Bounding an observable with 2-RDM conditions: 6 electrons in 5 orbitals of difluoramine with its N–H bond stretched to 1.35 Å

Difluoramine (F₂HN, SMILES FNF, with its heavy atoms numbered from the left), with its N–H bond stretched from 1.04 to 1.35 Å. Bond lengths in Å: F1–N 1.38. We keep 6 electrons in 5 localized RHF/cc-pVDZ orbitals, and freeze the other 20. Filled in the mean field: 1 = σ(F1–N), 2 = σ(N–H), 3 = sp(N). Empty: 4 = σ*(N–H), 5 = σ*(F1–N).

H = Σ h_pq E_pq + ½ Σ (pq|rs)(E_pq E_rs − δ_qr E_ps), where E_pq = a_p†a_q + b_p†b_q, and a and b annihilate up and down electrons. Our bounds are for this finite model, defined by these rounded integrals, with h_pq = h_qp, (pq|rs) = (qp|rs) = (rs|pq) and all others zero. Repulsion integrals under 12 were replaced by their mean field. All energies are in millihartree.
h11 = −3688, h22 = −3243, h33 = −3463, h44 = −2474, h55 = −2912, h12 = −180, h13 = −189, h14 = 23, h15 = 342, h23 = −220, h24 = −586, h25 = 36, h34 = −8, h35 = 59, h45 = −3
(11|11) = 852, (11|22) = 428, (11|33) = 476, (11|44) = 390, (11|55) = 725, (22|22) = 684, (22|33) = 501, (22|44) = 603, (22|55) = 479, (33|33) = 828, (33|44) = 465, (33|55) = 571, (44|44) = 595, (44|55) = 436, (55|55) = 712
(12|12) = 16, (13|13) = 21, (14|14) = 13, (15|15) = 213, (23|23) = 30, (24|24) = 177, (25|25) = 26, (34|34) = 34, (35|35) = 58, (45|45) = 22
(11|12) = 35, (11|13) = 26, (11|14) = −22, (11|15) = 97, (11|24) = 113, (11|25) = −34, (11|34) = −17, (11|35) = −67, (11|45) = −29, (22|12) = 14, (22|14) = 25, (22|15) = −103, (22|23) = 40, (22|24) = 68, (22|34) = 39, (22|35) = 22, (33|14) = −17, (33|15) = −140, (33|24) = 161, (33|25) = 25, (33|34) = −23, (33|35) = 13, (33|45) = 37, (44|14) = 23, (44|15) = −87, (44|23) = 22, (44|34) = 31, (44|35) = 13, (55|12) = 25, (55|13) = 18, (55|14) = −17, (55|24) = 146, (55|25) = −17, (55|35) = −38
(12|24) = 19, (12|25) = −18, (12|45) = −14, (13|15) = −18, (13|35) = −31, (14|15) = −19, (14|25) = −12, (15|24) = −55, (15|45) = −19, (23|24) = 14, (23|34) = 29, (23|35) = 18, (25|35) = 13, (25|45) = 22, (34|35) = 19

We want two-sided bounds on A = E21², twice the amplitude for moving a pair from σ(F1–N) to σ(N–H), in the lowest singlet. Which conditions matter for it? The variational 2-RDM (two-electron reduced density matrix) lower bound, or bootstrap, is a semidefinite program. Its unknowns are the one- and two-body moments (expectation values), and it minimizes ⟨H⟩ under conditions that the true state meets. The moments that it finds, the minimizer, need not be those of any state. They can be taken real, and averaged over spin rotations. We start with the sum rules ⟨N⟩ = 6, ⟨E_pq N⟩ = 6⟨E_pq⟩ and ⟨S²⟩ = 0, and with ⟨O†O⟩ ≥ 0 for every O that removes two electrons (the P condition), adds two (Q) or moves one (G). To bound A, we minimize ⟨A⟩ or ⟨−A⟩ instead, with the ceiling ⟨H⟩ ≤ −12999.42, which is just above the energy of the trial state. At each step we try further conditions, going on to larger ones, up to a limit, if none gains much. We shortlist them by their results, and from that list keep the cheapest that narrows the range at least three quarters as much as the best. Tables also give the gain in the energy bound.

For orbital 1, say, α1 = a1†a1, β1 = b1†b1, α1′ = 1 − α1, n1 = E11, and m1 = 2 − n1. A configuration lists the number of electrons in each orbital. We compare with a trial state, here the lowest singlet eigenvector, at −12999.426. Its main configurations, with their weights rounded down, are 22200 95.3%, 20220 2.4%, 02202 1.2%, 11211 0.20%, 21120 0.14%, 22002 0.13%. Numbers are computed in floating point unless they are called proved. Proved bounds are rounded outwards. Unproved energies and gains can be off by 1 in their last digit, as we round them so that they add up. Working uses the printed numbers, an expectation value given without working uses the unrounded moments, and a 0 may be a small number rounded.

The trial state has ⟨A⟩ = 0.0039. Adding λA to H, made Hermitian, would change its energy by λ⟨A⟩ − ½χλ² to second order, with χ = 0.035 per hartree. So actual states with a small extra energy g can shift ⟨A⟩ by about √(2χg). P, Q and G bound the energy by −13002.049, which is g = 2.629 below the ceiling, and that suggests a range of ±0.0136. Diagonalizing H + λA for all λ shows that actual singlet states within that g shift it by −0.0138 and +0.0140 at most.

Step 1. The range is −0.0151 to 0.0245, a width of 0.0396. We always look at the end that is further from the trial state's value. Here that is the upper end, the minimizer of ⟨−A⟩. We show a few of the moments, rounded, in units of 10⁻⁴. We mostly pick ones that differ a lot from the trial state's, or that A or a test below depends on.
moment | meaning | trial state | minimizer
m1 | holes in σ(F1–N) | 293 | 365
n4 | electrons in σ*(N–H) | 586 | 712
m2n4 | holes in σ(N–H) times electrons in σ*(N–H) | 1055 | 1293
n4n5 | electrons in σ*(N–H) times electrons in σ*(F1–N) | 49 | 213
E31 | an electron from σ(F1–N) to sp(N) | 40 | 51
E21² | a pair from σ(F1–N) to σ(N–H) | 39 | 245
E42² | a pair from σ(N–H) to σ*(N–H) | −3093 | −3367
Against the trial state, the minimizer changes the terms of H that move no electrons by +15.28. Among the others, it saves most on moving a pair from σ(N–H) to σ*(N–H) (−4.84), then a pair from σ(F1–N) to σ*(F1–N) (−4.80), then a pair from σ(N–H) to σ*(F1–N) (−1.65).
With K = n4 + n5 electrons excited, ⟨K(K − 1)⟩/⟨K⟩ would be 1 for double excitations alone. It is 1.03 in the trial state and 1.34 in the minimizer, whose excitations come in larger bunches.

In the first two steps we search separately for broken equations ⟨[H, E_pq]⟩ = 0, and may reserve a numbered test for one of them, even if other kinds of test promise more. To find the other numbered tests, we scan thousands of simple inequalities at the minimizer, and pick a few that it breaks, favouring short ones with a large estimated gain.

(1) An eigenstate's energy doesn't change to first order when sp(N) is rotated into σ(F1–N), so ⟨[H, E13]⟩ = 0. We write out the commutator's largest terms, with the moments as plain numbers, and add the others last.
⟨[H, E13]⟩ = ⟨−163 m1 + 155 E51E53 + 154 E31n5 − 333 E31 + 163 m3 − 131 E32 − 334 E31m1 + …⟩ = −163(0.0365) + 155(0.0304) + 154(0.0117) − 333(0.0051) + 163(0.0103) − 131(0.0123) − 334(0.0045) + 1.65 ≈ −0.92, which is impossible.

Erdahl's T2 condition is ⟨O†O + OO†⟩ ≥ 0 for any sum O of products of a creator followed by two annihilators. The three-body terms cancel.
(2) This tests the amplitude for moving a pair from σ(F1–N) to σ(N–H) with the T2 operators u = b1†a2a4, v = b2†a1a4 and w = b2†a2a5, writing (u,v) for ⟨u†v + vu†⟩.
(u,u) = ⟨β1′α2α4 + β1α2′α4′⟩ = ⟨α2′ − β1′α2′ + β1′α4 − α2′α4⟩ = 328 − 42 + 51 − 327 = 10
(v,v) = ⟨α1β2′α4 + α1′β2α4′⟩ = ⟨α1′ − α1′β2′ − α1′α4 + β2′α4⟩ = 183 − 42 − 48 + 319 = 412
(w,w) = ⟨α2β2′α5 + α2′β2α5′⟩ = ⟨α2′ − α2′β2′ − α2′α5 + β2′α5⟩ = 328 − 311 − 46 + 49 = 20
(u,v) = ⟨−a2†b2†b1a1⟩ = −123
(u,w) = ⟨−a5†b1†b2a4⟩ = −3
(v,w) = ⟨a2†a5†a4a1⟩ = 68
For O = 3u + v − w, (O,O) = 9(10) + 412 + 20 + 6(−123) − 6(−3) − 2(68) = −334, which is impossible. The trial state gives 208.

T1 is like T2, but for products of three annihilators. Braces limit O to some orbitals. Three sets in braces give the orbitals for each of O's three factors. Doublet or quartet limits O to that spin. We can ask that a few orbitals have a positive reduced density matrix, with only the electron numbers and spins that the other orbitals can complete. Its higher moments are new unknowns, shared with any other condition on those orbitals. The Brillouin conditions are ⟨[H, E_pq]⟩ = 0, which holds in any eigenstate.
A condition's cost is its number of Lagrange multipliers: one for an equation or inequality, and r(r + 1)/2 for each spin block with r rows, which makes 1000 for P, Q and G.
To search for good orbitals for a type of condition, we estimate the gains of many choices for the end that we look at, solve with up to three of the most promising, and list the best for that end. Other candidates may just take the orbitals of a numbered test. In all we solve with 14 conditions, and list 7.
condition | cost | energy gain | least ⟨A⟩ | greatest ⟨A⟩ | width
(1) alone | 1 | 0.000 | −0.0149 | 0.0245 | 0.0394
(2) alone | 1 | 0.000 | −0.0151 | 0.0216 | 0.0367
(2) with any coefficients | 6 | 0.002 | −0.0145 | 0.0214 | 0.0359
Brillouin conditions | 10 | 0.000 | −0.0147 | 0.0244 | 0.0391
quartet T2 on {1,2,4} | 45 | 0.078 | −0.0145 | 0.0220 | 0.0365
doublet T1 on {4}{1,2,3}{1,2,4} | 66 | 0.039 | −0.0146 | 0.0221 | 0.0367
density matrix of {2,4,5} | 91 | 0.460 | −0.0141 | 0.0197 | 0.0338
The Brillouin conditions close 0% of the energy gap, and 1% of the range. We keep the density matrix of {2,4,5}.

Step 2. We look at the lower end, the minimizer of ⟨A⟩.
moment | meaning | trial state | minimizer
n4 | electrons in σ*(N–H) | 586 | 703
m1n5 | holes in σ(F1–N) times electrons in σ*(F1–N) | 550 | 642
n4n5 | electrons in σ*(N–H) times electrons in σ*(F1–N) | 49 | 189
E21² | a pair from σ(F1–N) to σ(N–H) | 39 | −141
E42² | a pair from σ(N–H) to σ*(N–H) | −3093 | −3313
⟨K(K − 1)⟩/⟨K⟩ is 1.28, against 1.03 in the trial state.

(3) This tests the amplitude for moving a pair from sp(N) to σ*(F1–N) with the T1 operators u = a1a5b5, v = a1a4b4 and w = a1a3b3.
(u,u) = ⟨α1α5β5 + α1′α5′β5′⟩ = ⟨α1′ − α1′α5 − α1′β5 + α5β5⟩ = 166 − 163 − 158 + 170 = 15
(v,v) = ⟨α1α4β4 + α1′α4′β4′⟩ = ⟨α1′ − α1′α4 − α1′β4 + α4β4⟩ = 166 − 40 − 42 + 330 = 414
(w,w) = ⟨α1α3β3 + α1′α3′β3′⟩ = ⟨1 − α1′ − α3′ − β3′ + α1′α3′ + α1′β3′ + α3′β3′⟩ = 10000 − 166 − 55 − 55 + 12 + 15 + 36 = 9787
(u,v) = ⟨a5†b5†b4a4⟩ = −49
(u,w) = ⟨a5†b5†b3a3⟩ = −421
(v,w) = ⟨a4†b4†b3a3⟩ = −348
For O = 20u + 3v + w, (O,O) = 400(15) + 9(414) + 9787 + 120(−49) + 40(−421) + 6(−348) = −5295, which is impossible. The trial state gives 8727.

We solve with 9 conditions, and list 6.
condition | cost | energy gain | least ⟨A⟩ | greatest ⟨A⟩ | width
(3) with any coefficients | 6 | 0.014 | −0.0133 | 0.0194 | 0.0327
Brillouin conditions | 10 | 0.010 | −0.0137 | 0.0196 | 0.0333
T2 on {1,2} | 39 | 0.000 | −0.0141 | 0.0197 | 0.0338
T2 on {1,2}†{1}{1,4,5} | 65 | 0.040 | −0.0124 | 0.0192 | 0.0316
(3) for every choice of orbitals | 120 | 0.000 | −0.0133 | 0.0197 | 0.0330
quartet T2 on {1,2,3,5}†{1,4,5}{2,4,5} | 300 | 0.761 | −0.0075 | 0.0145 | 0.0220
We keep quartet T2 on {1,2,3,5}†{1,4,5}{2,4,5}.

Step 3. We look at the lower end, the minimizer of ⟨A⟩. The unit is now 10⁻⁵.
moment | meaning | trial state | minimizer
m1n4 | holes in σ(F1–N) times electrons in σ*(N–H) | 506 | 1358
m2n4 | holes in σ(N–H) times electrons in σ*(N–H) | 10551 | 11579
n4n5 | electrons in σ*(N–H) times electrons in σ*(F1–N) | 491 | 1830
E21² | a pair from σ(F1–N) to σ(N–H) | 387 | −753
E42² | a pair from σ(N–H) to σ*(N–H) | −30930 | −31971
⟨K(K − 1)⟩/⟨K⟩ is 1.27, against 1.03 in the trial state.

(4) This tests the amplitude for moving an electron from σ(N–H) to sp(N) with the T2 operators u = b5†a2a4, v = b5†a3a4 and w = b4†a2a5.
(u,u) = ⟨α2α4β5′ + α2′α4′β5⟩ = ⟨α4 − α2′α4 + α2′β5 − α4β5⟩ = 3294 − 2945 + 292 − 523 = 118
(v,v) = ⟨α3α4β5′ + α3′α4′β5⟩ = ⟨α4 − α3′α4 + α3′β5 − α4β5⟩ = 3294 − 422 + 375 − 523 = 2724
(w,w) = ⟨α2β4′α5 + α2′β4α5′⟩ = ⟨α5 + α2′β4 − α2′α5 − β4α5⟩ = 1812 + 2844 − 275 − 523 = 3858
(u,v) = ⟨a3†a2α4 − a3†a2β5⟩ = 658 − 61 = 597
(u,w) = ⟨−a5†b5†b4a4⟩ = 254
(v,w) = 0
For O = 14u − 3v − w, (O,O) = 196(118) + 9(2724) + 3858 − 84(597) − 28(254) + 6(0) = −5758, which is impossible. The trial state gives 28087.

The stability condition is ⟨[O†, [H, O]]⟩ ≥ 0 for every combination O of the E_pq, which keeps N and S and so can't lower the energy.
We solve with 9 conditions, and list 6.
condition | cost | energy gain | least ⟨A⟩ | greatest ⟨A⟩ | width
Brillouin conditions | 10 | 0.008 | −0.0075 | 0.0145 | 0.0220
T2 on {1,2} | 39 | 0.000 | −0.0075 | 0.0145 | 0.0220
(4) for every choice of orbitals | 120 | 0.000 | −0.0075 | 0.0145 | 0.0220
stability condition | 325 | 0.000 | −0.0075 | 0.0145 | 0.0220
density matrix of {1,2,3,5} | 475 | 0.955 | −0.0017 | 0.0098 | 0.0115
T1 on {1,5}{1,3,4,5}{2,3,4,5} | 510 | 0.387 | −0.0045 | 0.0133 | 0.0178
We keep the density matrix of {1,2,3,5}.

Step 4. We look at the upper end, the minimizer of ⟨−A⟩. The unit is now 10⁻⁴.
moment | meaning | trial state | minimizer
m2 | holes in σ(N–H) | 546 | 572
n4 | electrons in σ*(N–H) | 586 | 615
E21² | a pair from σ(F1–N) to σ(N–H) | 39 | 98
E42² | a pair from σ(N–H) to σ*(N–H) | −3093 | −3143
E51² | a pair from σ(F1–N) to σ*(F1–N) | −2234 | −2273

We solve with 10 conditions, and list 6.
condition | cost | energy gain | least ⟨A⟩ | greatest ⟨A⟩ | width
Brillouin conditions | 10 | 0.002 | −0.0017 | 0.0098 | 0.0115
T1 on {1,2,4,5} | 220 | 0.029 | −0.0015 | 0.0096 | 0.0111
density matrices of {1,2,4}, {1,3,4} and {1,4,5} | 273 | 0.020 | −0.0016 | 0.0096 | 0.0112
quartet T2 on {1,2,3,4} | 300 | 0.053 | −0.0015 | 0.0093 | 0.0108
stability condition | 325 | 0.000 | −0.0017 | 0.0098 | 0.0115
doublet T1 | 820 | 0.206 | −0.0002 | 0.0082 | 0.0084
We keep doublet T1.

T2′ extends T2 by letting each of its two squares add its own single annihilators, on any of the same orbitals, to O.
For comparison, we add whole conditions to P, Q and G in place of ours.
condition | cost | energy gap | width | width with the Brillouin conditions too
all of T1 | 875 | 0.957 | 0.0162 | 0.0161
all of T2′ | 10455 | 0.018 | 0.0026 | 0.0026

For the conditions that we kept, the Lagrange multipliers write A and −A as constants plus terms with nonnegative expectation values (sum-of-squares certificates, too long to print). Rounding them and the trial state, checking in exact arithmetic and rounding the result outwards proves −0.0002 ≤ ⟨A⟩ ≤ 0.0082.